Weighted clusters for the transverse-field Ising ferromagnet on the bilayer Shastry–Sutherland lattice, J = (−1, −1, −1), h = 2.5

Spins 1/2 with Pauli matrices X, Y, Z sit on the infinite bilayer Shastry–Sutherland lattice. Its 2D cell has eight sites (A1 to A8), and A2(0,1) is A2 shifted by (0,1) cells. Each cell's 24 bonds form three symmetry classes:
class 1, J₁ = −1: A1–A2, A1–A2(0,1), A1–A3, A1–A3(−1,0), A2–A4, A2–A4(−1,0), A3–A4, A3–A4(0,1), A5–A6, A5–A6(1,0), A5–A8, A5–A8(0,−1), A6–A7, A6–A7(0,−1), A7–A8, A7–A8(−1,0) (in a layer, making separate nets)
class 2, J₂ = −1: A1–A4(−1,1), A2–A3, A5–A7(1,−1), A6–A8 (in a layer, making dimers)
class 3, J₃ = −1: A1–A7, A2–A6, A3–A8, A4–A5 (rungs, making dimers)
H = Σ J ZᵢZⱼ − h Σ Xᵢ counts each bond once, with h = 2.5. Bound the ground-state energy per site, e.

Bounds are rounded outwards (lower ones down, upper ones up). Gaps and percentages come from the printed numbers.

Let z₁, z₂, z₃ be the means of ⟨ZZ⟩ over each class and x that of ⟨X⟩ over the sites. Then e = −2z₁ − 0.5 z₂ − 0.5 z₃ − 2.5 x. A site's X term anticommutes with its half of its bonds, of norm 3. Their squares add, so e ≥ −√(2.5² + 3²) ≥ −3.9052.

Any state bounds e from above. These repeat a unit along the given cell vectors, perhaps with commuting or disjoint gates on top, so that interval arithmetic can evaluate them on the infinite lattice.
optimized unit | repeated by | e ≤
eight unentangled spins | (1,0) (0,1) | −3.5208
eight spins with 24 commuting gates exp(−iθSᶻSᶻ), one a bond, in local axes | (1,0) (0,1) | −3.5254
one 16-site cluster | (1,0) (0,2) | −3.5239
one 16-site cluster joined by four 4-site gates | (1,0) (0,2) | −3.5256

For Anderson's cluster bound, spread one cell's total couplings, −16 for z₁, −4 for z₂, −4 for z₃ and −20 for x, over the matching terms in a cluster, to make an operator W. Averaged over its symmetry copies, ⟨W⟩ = 8e in the ground state, so e ≥ λ/8 for its lowest eigenvalue λ. The weights can be tuned, and other terms added with weights that cancel over equivalent places, since neither changes that average. These are five of 37 clusters tried with tuned weights, each the best trade-off of bound and simplicity in its size range, except II, picked as a weaker contrast:
I, a class-2 bond with four of its eight neighbours: A1, A4(−1,1), A2(0,1), A3(−1,0), A7, A5(−1,1)
II, a class-3 bond with four of its ten neighbours: A1, A7, A2, A3, A6, A8
III, a square with four of its twelve neighbours: A1, A7, A5(−1,1), A4(−1,1), A2(0,1), A3(−1,0), A6(0,1), A8(−1,0)
IV, a class-2 bond with its eight neighbours: A1, A4(−1,1), A2(0,1), A3(−1,0), A7, A5(−1,1), A2, A3, A2(−1,1), A3(−1,1)
V, A1 with its six neighbours and six further sites: A1, A4(−1,1), A7, A5(−1,1), A2, A3, A4, A2(0,1), A3(−1,0), A6(0,1), A8(−1,0), A2(−1,1), A3(−1,1)

The table has certified lower bounds on e, with the number of free weights in brackets. The gap is from a row's best bound to the best trial state's energy, relative to that energy's magnitude, 3.5256.
cluster | sites | bonds by class | equal weights | tuned weights | added pair terms | added three-site terms | gap | seconds
I | 6 | 4+2+2 | −3.6518 | −3.5489 (3) | −3.5489 (5) | −3.5484 (12) | 0.65% | 0.2
II | 6 | 4+2+3 | −3.5746 | −3.5678 (2) | −3.5677 (4) | none free | 1.2% | 0.2
III | 8 | 8+2+4 | −3.5517 | −3.5395 (2) | −3.5392 (4) | none free | 0.39% | 0.6
IV | 10 | 8+4+2 | −3.6473 | −3.5298 (6) | −3.5280 (15) | −3.5277 (32) | 0.060% | 2
V | 13 | 14+4+4 | −3.5887 | −3.5285 (19) | not run | not run | 0.082% | 13
On IV, tuned weights close 97% of the gap from −3.6473, added pair terms 1.5% and added three-site terms 0.25%.

Number the sites of IV from 1 to 10. Each row's terms share its weight evenly.
for | terms | equal weight | mean in a ground state of that W | tuned weight
z₁ | 1–3, 1–4, 2–3, 2–4 | −8 | 0.859 | −8.4
z₁ | 1–7, 1–8, 2–9, 2–10 | −8 | 0.776 | −7.6
z₂ | 1–2 | −1 | 0.937 | −3.5
z₂ | 5–6 | −1 | 0.658 | −0.3
z₂ | 7–8, 9–10 | −2 | 0.660 | −0.2
z₃ | 1–5, 2–6 | −4 | 0.776 | −4
x | 1, 2 | −4 | 0.237 | −11.4
x | 3, 4 | −4 | 0.470 | −3.5
x | 5, 6 | −4 | 0.604 | −1.9
x | 7, 8, 9, 10 | −8 | 0.605 | −3.2
Equal weights let x be 0.237 on site 1 but 0.605 on the equivalent site 7. Tuning gives these two terms the weights −5.7 and −0.80, and both means become 0.433 in a mixture of the tuned W's lowest states. With these rounded weights, interval Cholesky factorization proves W ≥ −28.2387, so e ≥ −3.5299. The table's −3.5298 comes from a separate certificate, with the weights tuned to seven decimals.

That optimum still tells apart operators that the lattice makes equivalent. Added terms equalize the set below, the best of up to four tried, using two of the nine further free weights.
added terms | mean beforehand | weight
Y₁Y₂ | −0.035 | −1.046
Y₅Y₆ | −0.019 | 0.315
Y₇Y₈, Y₉Y₁₀ | −0.016 | 0.731
The ten earlier weights are now −7.629, −8.371, −8.551, 1.288, 3.263, −4, −15.547, −3.17, −0.569, −0.714. With this rounding, W ≥ −28.2264, so e ≥ −3.5283, a gain of 0.0016. The table's −3.5280 comes from a separate certificate, with all 15 free weights tuned to seven decimals.

The best lower bound is the table's entry for IV with added three-site terms, whose certificate isn't printed. So −3.5277 ≤ e ≤ −3.5256, which is 0.0048 to 0.0069 below the unentangled state's −3.5208. Quantum Monte Carlo on 800 sites at temperature 1/10 gives an uncertified −3.5257 ± 0.0009.
uncertified mean | optimum of cluster IV | best trial state | difference × coefficient in e
z₁ | 0.8170 | 0.8214 | −0.0088
z₂ | 0.8170 | 0.8216 | −0.0023
z₃ | 0.8167 | 0.8213 | −0.0023
x | 0.4307 | 0.4245 | 0.0155
The last column adds up to 0.0021, which is cluster IV's gap.

Retuning cluster IV, without added terms, at other values of h gives these bounds, beside its uncertified means:
h | e ≥ | z₁ | z₂ | z₃ | x
1 | −3.0836 | 0.97 | 0.97 | 0.97 | 0.17
1.5 | −3.1885 | 0.94 | 0.94 | 0.94 | 0.25
2 | −3.3367 | 0.89 | 0.88 | 0.89 | 0.34
3 | −3.7719 | 0.72 | 0.72 | 0.72 | 0.54
3.5 | −4.0694 | 0.59 | 0.59 | 0.59 | 0.65
4.5 | −4.8296 | 0.34 | 0.33 | 0.34 | 0.85
Used as a trial state at another h, the original ground state has energy e + (−x)(h − 2.5), which can't be below that row's bound. Since e ≤ −3.5256, h = 3 gives x ≤ (−3.7719 + 3.5256)/(−0.5) ≤ 0.493 and h = 2 gives x ≥ (−3.3367 + 3.5256)/0.5 ≥ 0.377.